A sum of squares for a compass model on an infinite decorated chain of three sites per cell

Each site has a spin ½ with Pauli matrices X, Y, Z, and a string is a product of these. H is the sum of h over all shifts of the site numbers by multiples of 3. Enclose the ground-state energy per cell, e₀, for
  (a) h = −Z₁Z₂ − X₁X₄ − Y₂Y₃ − X₃X₅ − Z₃Z₆
  (b) h = Y₁Y₂ + 4X₁X₄ + Z₂Z₃ + X₃X₅ + 2X₃X₆

Bounds are rounded outwards (lower ones down, upper ones up). Unless stated otherwise, percentages come from the rounded numbers as printed.

(a) Giving each term its own lowest eigenvalue, e₀ ≥ −5. The aim is to write the energy as a constant plus squares A†A, whose means cannot be negative. H is unchanged by shifts. Average the ground state over them, and write ≃ between operators that then have equal means. In A†A, two strings with real coefficients leave a cross term only if they commute, and a relative factor i reverses that. Take
  A₁ = 5 − 3X₃X₅ − 3Z₃Z₆ − 3Y₅Y₆ − iX₃Z₄Y₅ + iZ₄X₅Y₆
    A₁†A₁ = 54 − 30X₃X₅ − 30Z₃Z₆ − 30Y₅Y₆ − 12Z₄Z₅ − 6Y₃Z₄Y₅Z₆ − 6Z₃Z₄X₅X₆ ≃ 54 − 30X₃X₅ − 30Z₃Z₆ − 30Y₂Y₃ − 12Z₁Z₂ − 6Y₃Z₄Y₅Z₆ − 6Z₃Z₄X₅X₆
  A₂ = 3 − 6Z₄Z₅ − iZ₃Y₅X₆ + iY₃X₅Z₆ + 5iY₄Z₅X₇
    A₂†A₂ = 72 − 36Z₄Z₅ + 12Z₃Z₄X₅X₆ + 12Y₃Z₄Y₅Z₆ − 60X₄X₇ ≃ 72 − 36Z₁Z₂ + 12Z₃Z₄X₅X₆ + 12Y₃Z₄Y₅Z₆ − 60X₁X₄
Let W = 2A₁†A₁ + A₂†A₂, and compare it with the energy term by term:
operator | coefficient in W | in 60h
Z₁Z₂ | 2·(−12) − 36 = −60 | −60
X₁X₄ | −60 | −60
Y₂Y₃ | 2·(−30) = −60 | −60
X₃X₅ | 2·(−30) = −60 | −60
Z₃Z₆ | 2·(−30) = −60 | −60
Y₃Z₄Y₅Z₆ | 2·(−6) + 12 = 0 | 0
Z₃Z₄X₅X₆ | 2·(−6) + 12 = 0 | 0
1 | 2·54 + 72 = 180 | 0
So 60h ≃ W − 180. As ⟨W⟩ ≥ 0, e₀ ≥ −3.

For an upper bound, take the state (unnormalized, with Z = 1 on ↑), repeated every three sites:
  −i|↑↑↓⟩ + i|↑↓↓⟩ − 3i|↓↑↑⟩ − 2|↓↑↓⟩ + 2i|↓↓↑⟩ + 3|↓↓↓⟩ on sites 3, 4 and 5, with ⟨Y₃⟩ = −5/14, ⟨Z₃⟩ = ⟨Y₅⟩ = −6/7, ⟨X₄⟩ = −13/14, ⟨X₃X₅⟩ = ⟨Z₄Z₅⟩ = 5/14
A term's mean is the product of its parts' means in the blocks. This gives ⟨h⟩ = −5/14 − (−13/14)·(−13/14) − (−6/7)·(−5/14) − 5/14 − (−6/7)·(−6/7) = −513/196 ≤ −2.6173.

Hence −3 ≤ e₀ ≤ −2.6173, a gap of 15% of the trial energy's depth below the spectrum's mean (at 0). A ring of 12 sites gives −2.750 (uncertified). Of the unrounded lower bound's slack in that ring, in shares rounded to add up, the squares in turn hold 65%, 35%.

(b) Term by term, e₀ ≥ −9. Average as before. Take
  A₁ = 2 + 3X₃X₆ − iX₃Z₅Y₆ + X₅X₆
    A₁†A₁ = 15 + 12X₃X₆ + 4X₅X₆ + 6Z₅Z₆ + 6X₃X₅ ≃ 15 + 12X₃X₆ + 4X₂X₃ + 6Z₂Z₃ + 6X₃X₅
  A₂ = 9 + 2Y₁Y₂ + 8X₁X₄ − X₂X₃
    A₂² = 150 + 36Y₁Y₂ + 144X₁X₄ − 18X₂X₃ − 16X₁X₂X₃X₄
Let W = 6A₁†A₁ + A₂²:
operator | in W | in 36h
Y₁Y₂ | 36 | 36
X₁X₄ | 144 | 144
Z₂Z₃ | 6·6 = 36 | 36
X₃X₅ | 6·6 = 36 | 36
X₃X₆ | 6·12 = 72 | 72
X₂X₃ | 6·4 − 18 = 6 | 0
X₁X₂X₃X₄ | −16 | 0
1 | 6·15 + 150 = 240 | 0
So 36h ≃ W − 240 − 6X₂X₃ + 16X₁X₂X₃X₄. As ⟨W⟩ ≥ 0 and no string's mean exceeds 1 in size, e₀ ≥ (−240 − 6 − 16)/36 = −131/18 ≥ −7.2778.

For an upper bound, take these blocks side by side, repeated every six sites:
  |↑↑↑⟩ − |↑↑↓⟩ − |↑↓↑⟩ + |↑↓↓⟩ + |↓↑↑⟩ − |↓↑↓⟩ − |↓↓↑⟩ + |↓↓↓⟩ on sites 4, 5 and 7, with ⟨X₄⟩ = 1, ⟨X₅⟩ = ⟨X₇⟩ = ⟨X₄X₇⟩ = −1, ⟨Z₅⟩ = ⟨Y₇⟩ = ⟨Y₄Y₅⟩ = 0
  5|↑↑↑⟩ + 6|↑↑↓⟩ + 6|↑↓↑⟩ + 5|↑↓↓⟩ − 5|↓↑↑⟩ − 6|↓↑↓⟩ − 6|↓↓↑⟩ − 5|↓↓↓⟩ on sites 6, 8 and 9, with ⟨X₆⟩ = −1, ⟨Z₆⟩ = ⟨Y₈⟩ = 0, ⟨X₉⟩ = 60/61, ⟨X₆X₈⟩ = ⟨X₆X₉⟩ = −60/61, ⟨Z₈Z₉⟩ = −11/61
The terms of h and of its shift by 3 give e₀ ≤ [4·(−1) − 11/61 + (60/61)·(−1) + 2·(60/61)·(−1) + 4·(−1) − 60/61 + 2·(−60/61)]/2 = −859/122 ≤ −7.0409.

Hence −7.2778 ≤ e₀ ≤ −7.0409, a gap of 3.4% of the trial energy's depth below the spectrum's mean (at 0). A ring of 12 sites gives −7.142. The squares hold 60%, 37%, and the leftover terms 3%.